Ground state of 24 particles with the Yukawa repulsion exp(−r)/r on an open cylinder

24 identical classical particles lie on the cylinder ρ = 1, 0 ≤ z ≤ 4 (ρ is the distance from the z axis). Each of the 276 pairs adds v = exp(−r)/r, with r the straight-line distance. Enclose the lowest energy E₀ over all configurations.

Bounds are rounded outwards (lower ones down, upper ones up). Gaps come from the printed bounds.

The tangent in r² at r = 3.23 gives v ≥ 0.038149 − 0.0024828r² (rounded outwards). All points lie in a ball of squared radius 5, so Σ_pairs r² ≤ 2880, and E₀ ≥ 3.3. A regular 24-gon at ρ = 1 has the distances 0.261, 0.518, 0.765, 1, 1.218, 1.414, 1.587, 1.732, 1.848, 1.932, 1.983, 2. Unrounded, they give v = 2.95, 1.15, 0.608, 0.368, 0.243, 0.172, 0.129, 0.102, 0.0853, 0.0750, 0.0694, 0.0677, so E₀ ≤ 144.

The best of 600 numerical descents (point group D2d), with its particles grouped by place on the meridian, and with distances and energies from the unrounded positions:
particles | ρ | z | azimuths φ (°) | nearest r | Σv within
6 | 1 | 0 | 0 58 119 180 238 299 | 0.97 to 1.02 | 3.02674
4 | 1 | 1.069 | 78 160 258 340 | 1.122 | 0.83559
4 | 1 | 1.92 to 2.08 | 29 119 209 299 | 1.181 | 0.81135
4 | 1 | 2.931 | 70 168 250 348 | 1.122 | 0.83559
6 | 1 | 4 | 29 90 148 209 270 328 | 0.97 to 1.02 | 3.02674
Pairs between rows add 3.22052 (1 with 2), 0.95728 (1 with 3), 0.29996 (1 with 4), 0.12515 (1 with 5), 2.46775 (2 with 3), 0.75678 (2 with 4), 0.29996 (2 with 5), 2.46775 (3 with 4), 0.95728 (3 with 5), 3.22052 (4 with 5). The total, verified and rounded up, gives E₀ ≤ 23.3090.

Let K(x, x′) = Σ_m K_m(s, s′) cos m(φ − φ′), s being the place on the meridian. If each K_m is a positive semidefinite form in a few functions of s, then Σ_ij K, with i = j included, is a sum of squares. Subtracting it and sharing the one-body terms among the pairs gives E₀ ≥ 276 min [v − 2K(x, x′) + W(x) + W(x′)] with W = −K(x, x)/23. With functions adapted to the trial configuration above, a semidefinite program picks K at sampled positions, and the minimum is then bounded rigorously on small cells that cover all positions. Its dual, the relaxed optimum, is a pair distribution that no configuration need have. The table gives its (uncertified) particle count and mean z in zones cut midway between the rows above. Gaps are relative to 24a|v′(a)| = 15.9, with a = 1.07 the median nearest distance.
functions for m = 0, 1, … | relaxed optimum | lower bound | gap | seconds
5 3 2 | 8.47 at ≈0, 0.36 at 1.33, 6.39 at 2.01, 0.27 at 2.72, 8.51 at 4 | 16.37 | 44% | 4.7
6 5 4 2 | 7.32 at ≈0, 2.44 at 1.11, 4.51 at 2.01, 2.39 at 2.9, 7.34 at 4 | 20.73 | 16% | 5.6
9 7 6 5 4 1 | 6.71 at ≈0, 3.77 at 1.22, 3.03 at 2, 3.78 at 2.78, 6.71 at 4 | 22.761 | 3.4% | 6.8
11 10 10 9 8 6 5 1 | 6.41 at ≈0, 4.23 at 1.2, 2.73 at 2, 4.22 at 2.8, 6.41 at 4 | 23.2351 | 0.46% | 18
13 12 11 11 10 9 7 6 3 | 6.39 at ≈0, 4.3 at 1.21, 2.67 at 2.01, 4.25 at 2.8, 6.39 at 4 | 23.2494 | 0.37% | 25

A harmonic costs nothing on a thin ring where its own sum vanishes. On the trial's first row of 6, the unrounded angles give Σ_ij cos m(φ − φ′) = 0, 0.02, 0, 0.07, 0, 35.7, 0, 0.24 for m = 1 to 8. Of the best kernel's gap of 0.0596 (with shares from unrounded values), 26% is the trial's Σ_ij K, led by m = 0 (18%) and m = 4 (4%). Passing from sampled positions to whole cells loses 21%, and the rest is pairs above the minimum.

The number n of particles with 1.5 < z < 2.5 is 4 in the trial and 2.61 in the best kernel's relaxed optimum. Adding up the table's zones by their means would give 2.67, but the cut runs through a zone. Once n is fixed, pairs with two, one or no particles there can have separate minima. For n = 4 a new kernel gives 6 × 0.0843589 + 80 × 0.0842752 + 190 × 0.0842216 ≥ 23.2502. One more kernel is made for n = 0 to 3 together and one for n = 5 to 24 together (51 s in all), and each n takes the best bound from any kernel, the earlier ones included:
n | E, at least
0 to 1 | 23.2495
2 | 23.2496
3 | 23.2497
4 | 23.2502
5 | 23.2530
6 | 23.2587
7 | 23.2645
8 | 23.2705
9 | 23.2767
10 | 23.2829
11 | 23.2894
12 | 23.2959
13 | 23.3026
14 to 24 | 23.3095
Bounds above 23.3090 rule out all but n = 0 to 13 for a ground state. In all, 23.2495 ≤ E₀ ≤ 23.3090, a gap of 0.37% against the tangent's 126%.